Does a sum of classical squares stay positive?

(a) On the line, with [x, p] = i, let H be the Weyl-ordered operator with the symbol h = (x² + p² − 2)² + 4x². Prove or refute the claim H ≥ 0, and enclose E₀, the infimum of ⟨H⟩.
(b) As in (a), with h = (2x² + p² − 2)² + 4x².

Bounds are rounded outwards (lower ones down, upper ones up). Gaps and percentages come from the rounded numbers as printed.

(a) Expanded, h = x⁴ + 2x²p² + p⁴ − 4p² + 4. Weyl ordering turns x²p² into px²p − 1/2. So H = p⁴ + 2px²p − 4p² + x⁴ + 3.

H is real, so take ψ real. Products are reduced by parts: ∫fψψ′ = −½∫f′ψ², ∫fψ′ψ″ = −½∫f′ψ′² and ∫fψψ″ = ∫(½f″ψ² − fψ′²).

The squares
  ‖ψ″ − x²ψ + (32/15)ψ‖² = ⟨p⁴ + 2px²p − (64/15)p² + x⁴ − (64/15)x² + 574/225⟩
  (4/15)‖ψ′ + 4xψ‖² = ⟨(4/15)p² + (64/15)x² − 16/15⟩
add up to ⟨H − 341/225⟩, so E₀ ≥ 341/225 > 1.5155.

Mixing xψ′ into the squares does better:
  ‖ψ″ + x²ψ + 2xψ′ + (23/15)ψ‖² = ⟨p⁴ + 2px²p − (76/15)p² + x⁴ − (44/15)x² + 289/225⟩
  (16/15)‖ψ′ + (53/32)xψ‖² = ⟨(16/15)p² + (2809/960)x² − 53/30⟩
  (7/960)‖xψ‖² = ⟨(7/960)x²⟩
These add up to ⟨H − 1567/450⟩, so E₀ ≥ 1567/450 > 3.4822.

The state e^(−3x²/4) has ⟨p⁴⟩ = 27/16, ⟨px²p⟩ = 3/4, ⟨p²⟩ = 3/4 and ⟨x⁴⟩ = 1/3, so E₀ ≤ 27/16 + 3/2 − 3 + 1/3 + 3 = 169/48 < 3.5209.

The state (1 − x²/5)e^(−3x²/5) has ⟨p⁴⟩ = 423/205, ⟨px²p⟩ = 131/164, ⟨p²⟩ = 35/41 and ⟨x⁴⟩ = 1475/5904, so E₀ ≤ 423/205 + 131/82 − 140/41 + 1475/5904 + 3 < 3.4962.

So 3.4822 ≤ E₀ ≤ 3.4962, a gap of 0.40% of |E₀|. Numerically (uncertified) E₀ ≈ 3.49219. On the same scale the lower bounds 1.5155 and 3.4822 miss it by 57% and 0.29%, and the upper bounds 3.5209 and 3.4962 by 0.82% and 0.11%. The claim holds here. It can fail: the symbol x²p² gives px²p − 1/2, whose infimum is −1/4.

(b) Expanded, h = 4x⁴ + 4x²p² + p⁴ − 4x² − 4p² + 4. So H = p⁴ + 4px²p − 4p² + 4x⁴ − 4x² + 2.

The squares
  ‖ψ″ − 2x²ψ + (54/25)ψ‖² = ⟨p⁴ + 4px²p − (108/25)p² + 4x⁴ − (216/25)x² + 416/625⟩
  (8/25)‖ψ′ + (15/4)xψ‖² = ⟨(8/25)p² + (9/2)x² − 6/5⟩
  (7/50)‖xψ‖² = ⟨(7/50)x²⟩
add up to ⟨H − 1584/625⟩, so E₀ ≥ 1584/625 > 2.534.

Mixing xψ′ into the squares does better:
  ‖ψ″ + 2x²ψ + (113/40)xψ′ + (67/40)ψ‖² = ⟨p⁴ + (6369/1600)px²p − (247/40)p² + 4x⁴ − (41/4)x² + 1659/800⟩
  (31/1600)‖xψ′ − (11/31)ψ‖² = ⟨(31/1600)px²p + 231/24800⟩
  (87/40)‖ψ′ + (49/29)xψ‖² = ⟨(87/40)p² + (7203/1160)x² − 147/40⟩
  (47/1160)‖xψ‖² = ⟨(47/1160)x²⟩
These add up to ⟨H − 2227/620⟩, so E₀ ≥ 2227/620 > 3.591.

The state e^(−5x²/6) has ⟨p⁴⟩ = 25/12, ⟨px²p⟩ = 3/4, ⟨p²⟩ = 5/6, ⟨x⁴⟩ = 27/100 and ⟨x²⟩ = 3/10, so E₀ ≤ 25/12 + 3 − 10/3 + 27/25 − 6/5 + 2 = 363/100 = 3.63.

So 3.591 ≤ E₀ ≤ 3.630, a gap of 1.1% of |E₀|. Numerically (uncertified) E₀ ≈ 3.6282. On the same scale the lower bounds 2.534 and 3.591 miss it by 30% and 1.0%, and the upper by 0.050%. The claim holds here.